Binary alloy on the bcc lattice, with V₁, V₃, W₁ and W₂

The infinite bcc lattice consists of the integer points (x, y, z) with all three coordinates even or all odd, with metric R² = x² + y² + z². Each site has an occupation n = 0 or 1, and H = Σ V nᵢnⱼ + Σ W nᵢnⱼnₖ, counting each pair once, with couplings labelled by symmetry class. A solute atom has n = 1, and a host atom n = 0. W₁ acts on every image of the triangle (0,0,0), (2,0,0), (1,1,1) (12 per site). W₂ acts on every image of the triangle (0,0,0), (2,2,0), (1,1,1) (12 per site).

class | R² | example | pairs per site
1 | 3 | (0,0,0) to (1,1,1) | 4
3 | 8 | (0,0,0) to (2,2,0) | 6

Bound the least energy per site E₀ at each concentration θ from 0 to 1, for (V₁, V₃, W₁, W₂) = (10, 2, −4, 1), (5, 1, −2, 2), (10, 6, −2, 1), (5, 4, −3, 2) and (12, 11, −6, 5).

With spatial averages θ = ⟨n⟩, P = ⟨nᵢnⱼ⟩ and T = ⟨nᵢnⱼnₖ⟩, the energy per site is E = 4V₁P₁ + 6V₃P₃ + 12W₁T₁ + 12W₂T₂. An inequality that holds in every state of a small cluster can be averaged over all the cluster's symmetry images. That makes it a linear constraint on these moments in any configuration, periodic or not. Below, a, b, c, … are the values on a cluster's sites, in order, and brackets give the classes of their pairs. Coexisting domains of two structures attain the chord between their points (θ, E). Kanamori's method proves a chord to be E₀ by writing E minus the chord as a sum of nonnegative terms.

For (10, 2, −4, 1), E = 40P₁ + 12P₃ − 48T₁ + 12T₂. A search of periodic cells suggests these structures, with moments (θ, P₁, P₃, T₁, T₂):
I: the pure host; (0, 0, 0, 0, 0); E = 0
II: solute atoms only where 2x + z ≡ 0 mod 5 (5-site cell, space group I4/m); (1/5, 0, 0, 0, 0); E = 0
III: solute atoms only where z ≡ 0 mod 3 (3-site cell, C11b order); (1/3, 0, 1/9, 0, 0); E = 4/3
IV: the pure solute; (1, 1, 1, 1, 1); E = 16

On the triangle a (0,0,0), b (2,2,0), c (1,1,1) [ac, bc in class 1; abc in T₂], ⟨ac(1−b) + bc(1−a)⟩ = 2P₁ − 2T₂, so L₁ = P₁ − T₂ ≥ 0.
On the 5-site cluster a (1,1,−1), b (0,0,0), c (2,0,0), d (0,2,0), e (1,1,1) [ab, be in class 1; abc, abd, bce, bde in T₁; acd, cde in T₂], ⟨be(1−c)(1−d) + cde(1−b) + ab(1−c)(1−d) + acd(1−b)⟩ = 2P₁ − 4T₁ + 2T₂, so L₂ = P₁ − 2T₁ + T₂ ≥ 0.
Chord I–II is exact, as E = 12L₁ + 24L₂ + 4P₁ + 12P₃ ≥ 0.
On the centred tetrahedron a (0,0,0), b (2,2,0), c (1,1,1), d (2,0,2), e (0,2,2), add these lines, whose means follow the arrows:
  −(a + b + c + d + e) → −5θ
  ac + bc + cd + ce → 4P₁
  ab + ad + ae + bd + be + de → 6P₃
  −(abc + acd + ace + bcd + bce + cde) → −6T₂
Over 2⁵ states the least sum is −1, so L₃ = 1 − 5θ + 4P₁ + 6P₃ − 6T₂ ≥ 0.
Chord II–III is exact, as E − (10θ − 2) = 24L₂ + 2L₃ + 8P₁ ≥ 0.
On the sites of L₃, add:
  −2(a + b + d + e) − 3c → −11θ
  2(ac + bc + cd + ce) → 8P₁
  ab + ad + ae + bd + be + de → 6P₃
  −(abc + acd + ace + bcd + bce + cde) → −6T₂
Over 2⁵ states the least sum is −3, so L₄ = 3 − 11θ + 8P₁ + 6P₃ − 6T₂ ≥ 0.
Chord III–IV is exact, as E − (22θ − 6) = 24L₂ + 2L₄ ≥ 0.

The formation energies E − 16θ are −16/5 (II) and −4 (III). A linear program at fixed θ also bounds E₀, starting from the range that the one-site moment leaves each term alone (Fréchet's inequalities). The table gives its bound at the θ of II and III as larger clusters are admitted, and the worst gap there, relative to the 28/9 by which III beats a random arrangement with the same θ, which has E = 40/9.

θ | 1/5 | 1/3 | gap
each term alone (Fréchet) | −48/5 | −16 | 557%
plus L on ≤ 3 sites | −48/5 | −16 | 557%
plus L on ≤ 5 sites | 0 | 4/3 | 0

For (5, 1, −2, 2), E = 20P₁ + 6P₃ − 24T₁ + 24T₂. The candidates are:
I: θ = 0, E = 0
II: θ = 1/5, E = 0
III: θ = 1/3, E = 2/3
V: solute atoms only where x ≡ 0 mod 2 (2-site cell, B2 order); (1/2, 0, 1/2, 0, 0); E = 3
VI: host atoms only where z ≡ 0 mod 3 (3-site cell, C11b order); (2/3, 1/3, 4/9, 2/9, 1/9); E = 20/3
VII: host atoms only where 2x + z ≡ 0 mod 5 (5-site cell, space group I4/m); (4/5, 3/5, 3/5, 7/15, 2/5); E = 14
IV: θ = 1, E = 26

Chord I–II is exact, as E = 12L₂ + 8P₁ + 6P₃ + 12T₂ ≥ 0.
Chord II–III is exact, as E − (5θ − 1) = 12L₂ + L₃ + 4P₁ + 18T₂ ≥ 0.
On a (0,0,0), b (2,0,0), c (0,2,0), d (1,1,1), e (0,0,2), add:
  ad → P₁
  −(abd + acd + ade) → −3T₁
  bcd + bde + cde → 3T₂
Over 2⁵ states the least sum is 0, so L₅ = P₁ − 3T₁ + 3T₂ ≥ 0.
On a (0,0,0), b (2,0,0), c (0,2,0), d (−1,1,1), e (1,1,1), f (0,0,2), add:
  2a − b − 3d − 4(c + e + f) → −14θ
  4(ce + ef) + 3(cd + df) + be − 2ae → 13P₁
  4cf + bc + bf → 6P₃
  3de − (ab + ac + af) → 0, in a further class 2, with R² = 4
  abe + ace + aef − 3(cde + def) → −3T₁
  −(bce + bef) − 4cef → −6T₂
Over 2⁶ states the least sum is −4, so L₆ = 4 − 14θ + 13P₁ + 6P₃ − 3T₁ − 6T₂ ≥ 0.
Chord III–V is exact, as E − (14θ − 4) = 7L₅ + L₆ + 9T₂ ≥ 0.
On (0,0,0), (2,2,0), (1,1,1) [ac, bc in class 1; ab in 3; abc in T₂], L₇ = ⟨(1−a)(1−b)(1−c)⟩ = 1 − 3θ + 2P₁ + P₃ − T₂ ≥ 0.
On a (0,0,0), b (2,0,0), c (0,2,0), d (1,−1,1), e (−1,1,1), f (1,1,1), g (0,0,2), add:
  −(b + c + g) − 2a → −5θ
  3af − (bf + cf + dg + eg) − 2fg → −3P₁
  −de → −P₃
  ab + ac − (df + ef) → 0, in class 2
  2(bdf + cef + dfg + efg) + adg + aeg − (abd + abf + ace + acf + adf + aef + afg) → 3T₁
  2(ade + bfg + cfg) + bcf + bdg + ceg + deg → 10T₂
Over 2⁷ states the least sum is −3, so L₈ = 3 − 5θ − 3P₁ − P₃ + 3T₁ + 10T₂ ≥ 0.
Chord V–VI is exact, as E − (22θ − 8) = (17/2)L₅ + (13/2)L₇ + (1/2)L₈ ≥ 0.
On (0,0,0), (1,1,1) [in class 1], L₉ = ⟨(1−a)(1−b)⟩ = 1 − 2θ + P₁ ≥ 0.
On the centred tetrahedron a (0,0,0), b (2,2,0), c (1,1,1), d (2,0,2), e (0,2,2) [ac, bc, cd, ce in 1; ab, ad, ae, bd, be, de in 3], the integer N = a+b+c+d+e has ⟨N⟩ = 5θ and ⟨N²⟩ = 5θ + 8P₁ + 12P₃, so (N−3)(N−4) ≥ 0 gives L₁₀ = 6 − 15θ + 4P₁ + 6P₃ ≥ 0.
On the sites of L₅, add:
  d → θ
  2ad − (bd + cd + de) → −P₁
  −(abd + acd + ade) → −3T₁
  bcd + bde + cde → 3T₂
Over 2⁵ states the least sum is 0, so L₁₁ = θ − P₁ − 3T₁ + 3T₂ ≥ 0.
Chord VI–VII is exact, as E − (55θ − 30) = 24L₉ + L₁₀ + 8L₁₁ ≥ 0.
On (0,0,0), (2,2,0) [in class 3], L₁₂ = ⟨(1−a)(1−b)⟩ = 1 − 2θ + P₃ ≥ 0.
Chord VII–IV is exact, as E − (60θ − 34) = 28L₉ + 8L₁₁ + 6L₁₂ ≥ 0.
The formation energies E − 26θ are −26/5 (II), −8 (III), −10 (V), −32/3 (VI) and −34/5 (VII).

For (10, 6, −2, 1), E = 40P₁ + 36P₃ − 24T₁ + 12T₂. The candidates are:
I: θ = 0, E = 0
II: θ = 1/5, E = 0
III: θ = 1/3, E = 4
VIII: solute atoms only where 2x + z ≡ 0, 2 mod 5 (5-site cell, space group C2/m); (2/5, 1/10, 1/10, 1/30, 0); E = 34/5
IX: host atoms only at (1,1,−1), (0,0,0), (0,0,2), (1,1,3), (3,1,3), (0,0,6), with periods (0,2,0), (4,0,0), (1,1,7) (14-site cell, space group C2/m); (4/7, 2/7, 11/42, 4/21, 2/21); E = 122/7
VI: θ = 2/3, E = 76/3
VII: θ = 4/5, E = 196/5
IV: θ = 1, E = 64

Chord I–II is exact, as E = 12L₂ + 28P₁ + 36P₃ ≥ 0.
Chord II–III is exact, as E − (30θ − 6) = 12L₂ + 6L₃ + 4P₁ + 36T₂ ≥ 0.
Chord III–VIII is exact, as E − (42θ − 10) = 4L₃ + 2L₄ + 8L₅ + 24T₂ ≥ 0.
On the sites of L₁₀, N = a+b+c+d+e has ⟨N⟩ = 5θ and ⟨N²⟩ = 5θ + 8P₁ + 12P₃, so (N−2)(N−3) ≥ 0 gives L₁₃ = 3 − 10θ + 4P₁ + 6P₃ ≥ 0.
Chord VIII–IX is exact, as E − (62θ − 18) = 2L₄ + 8L₅ + 4L₁₃ ≥ 0.
On the sites of L₃, add:
  3c → 3θ
  −2(ac + bc + cd + ce) → −8P₁
  abc + acd + ace + bcd + bce + cde → 6T₂
Over 2⁵ states the least sum is 0, so L₁₄ = 3θ − 8P₁ + 6T₂ ≥ 0.
On a (1,1,−1), b (0,0,0), c (2,0,0), d (0,2,0), e (2,2,0), f (1,−1,1), g (−1,1,1), k (1,1,1), l (3,1,1), m (1,3,1), o (0,0,2), p (2,0,2), r (0,2,2), s (2,2,2), t (1,1,3), add:
  −3(c + d + p + r) − 4(a + b + e + f + g + l + m + o + s + t) − 8k → −60θ
  4(ck + dk + kp + kr) + 2(bk + ek + ko + ks) + ab + ae + bf + bg + el + em + fo + go + ls + ms + ot + st → 36P₁
  2(fg + lm) + af + ag + al + am + be + bp + br + cd + co + cs + do + ds + ep + er + ft + gt + lt + mt + os + pr → 24P₃
  −(ack + adk + cfk + ckl + dgk + dkm + fkp + gkr + klp + kmr + kpt + krt) → −12T₁
  acf + acl + adg + adm + cfl + dgm + flp + fpt + gmr + grt + lpt + mrt − (bek + bkp + bkr + cdk + cko + cks + dko + dks + ekp + ekr + kos + kpr) → 0
Over 2¹⁵ states the least sum is −20, so L₁₅ = 5 − 15θ + 9P₁ + 6P₃ − 3T₁ ≥ 0.
On the sites of L₁₅, add:
  −3(c + d + p + r) − 4(a + b + e + f + g + l + m + o + s + t) − 8k → −60θ
  6(ck + dk + kp + kr) + 4(bk + ek + ko + ks) + ab + ae + bf + bg + el + em + fo + go + ls + ms + ot + st → 52P₁
  2(fg + lm) + af + ag + al + am + be + bp + br + cd + co + cs + do + ds + ep + er + ft + gt + lt + mt + os + pr → 24P₃
  −(abk + aek + bfk + bgk + ekl + ekm + fko + gko + kls + kms + kot + kst) − 2(ack + adk + cfk + ckl + dgk + dkm + fkp + gkr + klp + kmr + kpt + krt) → −36T₁
  acf + acl + adg + adm + cfl + dgm + flp + fpt + gmr + grt + lpt + mrt − (bek + bkp + bkr + cdk + cko + cks + dko + dks + ekp + ekr + kos + kpr) → 0
Over 2¹⁵ states the least sum is −20, so L₁₆ = 5 − 15θ + 13P₁ + 6P₃ − 9T₁ ≥ 0.
On a (−1,−1,−1), b (1,1,−1), c (0,0,0), d (2,0,0), e (0,2,0), f (2,2,0), g (1,−1,1), k (−1,1,1), l (1,1,1), m (3,1,1), o (1,3,1), p (0,0,2), r (2,0,2), s (0,2,2), t (1,1,3), add:
  −2(m + o + t) − 3c − 4(b + f + g + k + l + r + s) → −37θ
  4(fl + lr + ls) + 2(dl + el + lp) + bc + bf + cg + ck + fm + fo + gr + ks + mr + os + rt + st − (dm + eo + pt) − 2ac → 25P₁
  2(bg + bk + gk) + cf + cr + cs + fr + fs + mo + mt + ot + rs → 15P₃
  bcl + cgl + ckl − (bdl + bel + bfl + dgl + dlm + ekl + elo + flm + flo + glp + glr + klp + kls + lmr + los + lpt + lrt + lst) → −15T₁
  abc + acg + ack + bdm + beo + dgm + eko + gpt + kpt − (bcg + bck + cfl + cgk + clr + cls + flr + fls + lrs) → 0
Over 2¹⁵ states the least sum is −13, so L₁₇ = 13 − 37θ + 25P₁ + 15P₃ − 15T₁ ≥ 0.
Chord IX–VI is not proved: E − (83θ − 841/28) = (3/28)L₄ + (59/28)L₁₄ + (59/14)L₁₅ + (3/7)L₁₆ + (1/2)L₁₇ ≥ 0 falls 1/28 short, at moments (17/28, 9/28, 13/42, 3/14, 1/8) for which no structure was found.
Chord VI–VII is exact, as E − (104θ − 44) = 12L₇ + 8L₉ + 4L₁₀ + 8L₁₁ ≥ 0.
Chord VII–IV is exact, as E − (124θ − 60) = 12L₇ + 24L₉ + 8L₁₁ + 24L₁₂ ≥ 0.
The formation energies E − 64θ are −64/5 (II), −52/3 (III), −94/5 (VIII), −134/7 (IX), −52/3 (VI) and −12 (VII).

For (5, 4, −3, 2), E = 20P₁ + 24P₃ − 36T₁ + 24T₂. The candidates are:
I: θ = 0, E = 0
II: θ = 1/5, E = 0
X: solute atoms only at (0,0,0), (1,3,1), with periods (2,0,0), (0,4,0), (0,0,4) (8-site cell, space group Cmcm); (1/4, 1/16, 0, 1/48, 0); E = 1/2
XI: solute atoms only where z ≡ 0, 1 mod 4 (4-site cell, B11 order); (1/2, 1/4, 1/6, 1/6, 1/12); E = 5
IX: θ = 4/7, E = 52/7
VI: θ = 2/3, E = 12
VII: θ = 4/5, E = 96/5
IV: θ = 1, E = 32

Chord I–II is exact, as E = 18L₂ + 2P₁ + 24P₃ + 6T₂ ≥ 0.
Chord II–X is exact, as E − (10θ − 2) = 2L₃ + 12L₅ + 12P₃ ≥ 0.
On the regular tetrahedron a (0,0,0), b (2,2,0), c (2,0,2), d (0,2,2) [all pairs in class 3], N = a+b+c+d has ⟨N⟩ = 4θ and ⟨N²⟩ = 4θ + 12P₃, so (N−1)(N−2) ≥ 0 gives L₁₈ = 1 − 4θ + 6P₃ ≥ 0.
Chord X–XI is exact, as E − (18θ − 4) = 2L₃ + 12L₅ + 2L₁₈ ≥ 0.
Chord XI–IX is exact, as E − (34θ − 12) = 18L₂ + (3/2)L₄ + (5/2)L₁₃ + (5/2)L₁₄ ≥ 0.
Chord IX–VI is exact, as E − (48θ − 20) = 4L₁₄ + 4L₁₆ ≥ 0.
Chord VI–VII is exact, as E − (54θ − 24) = 12L₇ + 2L₁₀ + 12L₁₁ ≥ 0.
Chord VII–IV is exact, as E − (64θ − 32) = 12L₇ + 8L₉ + 12L₁₁ + 12L₁₂ ≥ 0.
The formation energies E − 32θ are −32/5 (II), −15/2 (X), −11 (XI), −76/7 (IX), −28/3 (VI) and −32/5 (VII).

For (12, 11, −6, 5), E = 48P₁ + 66P₃ − 72T₁ + 60T₂. The candidates are:
I: θ = 0, E = 0
II: θ = 1/5, E = 0
X: θ = 1/4, E = 3/2
VIII: θ = 2/5, E = 9
XI: θ = 1/2, E = 16
IX: θ = 4/7, E = 23
VI: θ = 2/3, E = 36
VII: θ = 4/5, E = 294/5
IV: θ = 1, E = 102

Chord I–II is exact, as E = 36L₂ + 12P₁ + 66P₃ + 24T₂ ≥ 0.
Chord II–X is exact, as E − (30θ − 6) = 6L₃ + 24L₅ + 30P₃ + 24T₂ ≥ 0.
Chord X–VIII is exact, as E − (50θ − 11) = 6L₃ + 24L₅ + 5L₁₈ + 24T₂ ≥ 0.
Chord VIII–XI is exact, as E − (70θ − 19) = 2L₃ + 24L₅ + 4L₁₃ + 5L₁₈ ≥ 0.
Chord XI–IX is exact, as E − (98θ − 33) = 36L₂ + 11L₁₃ + 4L₁₄ ≥ 0.
Chord IX–VI is exact, as E − ((273/2)θ − 55) = 3L₂ + (19/2)L₁₄ + (11/2)L₁₅ + (11/2)L₁₆ ≥ 0.
Chord VI–VII is exact, as E − (171θ − 78) = 12L₇ + 12L₉ + 9L₁₀ + 24L₁₁ ≥ 0.
Chord VII–IV is exact, as E − (216θ − 114) = 12L₇ + 48L₉ + 24L₁₁ + 54L₁₂ ≥ 0.
The formation energies E − 102θ are −102/5 (II), −24 (X), −159/5 (VIII), −35 (XI), −247/7 (IX), −32 (VI) and −114/5 (VII).

The searches whose results were kept took 4 s.